The saturation field of the spin-1 Heisenberg two-leg ladder

Each cell n ∈ ℤ has spins aₙ and bₙ of length 1 (ħ = 1), and

H = H₀ − h Sᶻ_total, with H₀ = Σₙ [aₙ·aₙ₊₁ + bₙ·bₙ₊₁ + 0.5 aₙ·bₙ].

Bracket h_sat, the least h at which the polarized state is a ground state.

Upper bounds are rounded up, after adding a tiny safety margin.

The polarized state has ⟨H₀⟩ = 2 × 1 + 0.5 × 1 = 2.5 per cell. A magnon (one spin lowered by a step) of momentum k costs an eigenvalue of h + T, where the Hermitian matrix T has

T_aa = −2.5 + 2 cos k, T_bb = −2.5 + 2 cos k, T_ab = 0.5.

With u = cos k, det(h + T) = (h + 2u − 3)(h + 2u − 2). This is h(h − 1) at k = 0 and (h − 5)(h − 4) at k = π. Over all k, the largest root in h occurs at k = π. Below it a magnon lowers the energy, so h_sat ≥ h₁ = 5, where det(h + T) = 4(u + 1)(u + 1.5).

For each spin let ν = s − Sᶻ and β = S⁺/√(2s). Then, summing the quadratic form over sites, H = const + β†(h + T)β + V, with

V = Σₙ [ν(aₙ)ν(aₙ₊₁) + ν(bₙ)ν(bₙ₊₁) + 0.5 ν(aₙ)ν(bₙ) + (h − 2.5) ν(aₙ)(ν(aₙ) − 1)/2 + (h − 2.5) ν(bₙ)(ν(bₙ) − 1)/2].

At h = 5, with |A|² = A†A, β†(h + T)β = Σₙ [(1/2) |a⁺ₙ + a⁺ₙ₊₁|² + (1/2) |b⁺ₙ + b⁺ₙ₊₁|² + (1/4) |a⁺ₙ + b⁺ₙ|²]. Every part is nonnegative at h₁, so h_sat = h₁ exactly.

For comparison, H is the sum of the translates of

K = a₁·a₂ + b₁·b₂ + (1/4) (a₁·b₁ + a₂·b₂) − h[(1/2) (aᶻ₁ + aᶻ₂ + bᶻ₁ + bᶻ₂)],

whose polarized state lies below all its states with 1, 2, 3 and 4 magnons beyond h ≈ 5.00000, 4.545, 3.920 and 3.337 respectively (no larger number needs more than the highest of these), so h_sat ≤ 5.00001.

With coupling g on aₙ·bₙ, the cluster a₁…b₃ confirms each h₁ as h_sat to 0.00001:

g | h₁ | reached at
−0.5 | 4 | k = π
0.25 | 4.5 | k = π
0.75 | 5.5 | k = π
1 | 6 | k = π
1.5 | 7 | k = π
2 | 8 | k = π